Two bosons and an impurity in a one-dimensional trap

Two identical bosons A of mass 4 and an atom B of mass 1 move on a continuous line, each in a harmonic trap with ħ = ω = 1. Pairs repel by gδ(x − x′), with g(AA) = 10 and g(AB) = 3. E is the second level of odd parity of the internal motion, without the centre of mass's ½.

Bounds are rounded outwards (lower ones down, upper ones up). Gaps come from the printed numbers.

In mass-scaled coordinates this is a plane oscillator, where a pair of reduced mass μ makes a δ line of strength γ = g√μ: 10√2 = 14.142 for AA and 3√(4/5) = 2.6833 for AB. Each ordering fills a wedge of angle φ, with cos²φ = 2 × (4/5)/4² = 1/10 (71.565°) for AAB and cos²φ = (4/5) × (4/5)/1² = 16/25 (36.870°) for ABA. Free levels are 2, 4, 4, 6, 6, 6, 8, 8, …, and hard cores on all three pairs give 3 + 180°/71.565° in AAB, so 4 ≤ E ≤ 5.516.

In the free states with (3, 0) and (1, 2) quanta along and across AA, √π V = 14.142 × [[1, 0], [0, 1/2]] + 2 × 2.6833 × [[49/400, −0.1169], [−0.1169, 31/80]] ≈ [[14.799, −0.627], [−0.627, 9.151]], with eigenvalues 9.082 and 14.868, so first order estimates 4 + 9.082/√π = 9.124, beyond even the hard-core value.

Weinstein weakens each line by letting it act on only n Hermite modes. With G their free resolvent, each negative eigenvalue of 1/γ + G(ε) is a level lifted above ε. Take ε = 4.2 and the mode x exp(−x²/2), which leaves 2.7 for the motion across. On one line G = Γ(−1.1)/2Γ(−0.6) = −1.3139. Between lines whose directions differ by θ, √π G = Σⱼ C(2j, j) 4⁻ʲ cos²ʲ⁻¹θ (cos²θ − 2j sin²θ)/(2j + 2 − ε):
AA and AB, θ = 71.565°: √(1/10) × [−1/2.2 + (17/20)/0.2 − (21/160)/1.8 − (53/3200)/3.8 − 0.00194/5.8 + …], so the whole series gives G = 0.6633
AB and the other AB, θ = 180° − 36.870°: −√(16/25) × [−1/2.2 + (1/25)/0.2 − (24/125)/1.8 − (608/3125)/3.8 − 0.161/5.8 + …], so G = 0.2159.
On AA and the normalized sum of the AB modes (whose coupling to AA gains √2), 1/γ + G = [[0.0707 − 1.3139, 0.9380], [0.9380, 0.3727 − 1.3139 + 0.2159]], with eigenvalues −1.96 and −0.011. Of three free levels under 4.2, one can stay, so E ≥ 4.2. At 4.25, [[−0.951, 0.726], [0.726, −0.418]] lifts one of three, too few.

Rayleigh–Ritz with polynomials in each wedge's polar coordinates gives upper bounds. Gaps are relative to the shift from 4, about 1.19.
n | trial functions | lower | upper | gap | time
1 | hard cores | 4.20 | 5.52 | 111% | 80 ms
2 | hard cores | 5.14 | 5.52 | 32% | 80 ms
4 | 40 | 5.1847 | 5.1869 | 0.18% | 90 ms
8 | 84 | 5.18657 | 5.18681 | 0.020% | 0.13 s
16 | 180 | 5.186771 | 5.186807 | 0.0030% | 0.30 s
32 | 288 | 5.1868005 | 5.1868061 | 0.00047% | 0.79 s
So 5.1868005 ≤ E ≤ 5.1868061. Eight modes give 4.119 without AA (whose trial ⟨V⟩ is 0.111) and 4.883 without AB (whose trial ⟨V⟩ is 0.120).

The same methods enclose the other low levels of this symmetry.
level | free | bounds (lower at n = 8) | all cores hard
lowest | 2 | [3.229168, 3.229230] | 1 + 180°/71.565° ≈ 3.515 in AAB
third | 4 | [5.586394, 5.586397] | 1 + 360°/71.565° ≈ 6.030 in AAB
fourth | 6 | [7.15257, 7.15318] | 5 + 180°/71.565° ≈ 7.515 in AAB
fifth | 6 | [7.537068, 7.537082] | 3 + 360°/71.565° ≈ 8.030 in AAB
sixth | 6 | [7.847336, 7.847357] | 1 + 540°/71.565° ≈ 8.546 in AAB

Scaling all couplings:
g(AA), g(AB) | lower at n = 16 | upper
1, 0.3 | 4.4328962 | 4.4328974
5, 1.5 | 5.002550 | 5.002571
20, 6 | 5.321900 | 5.321949
100, 30 | 5.470025 | 5.470088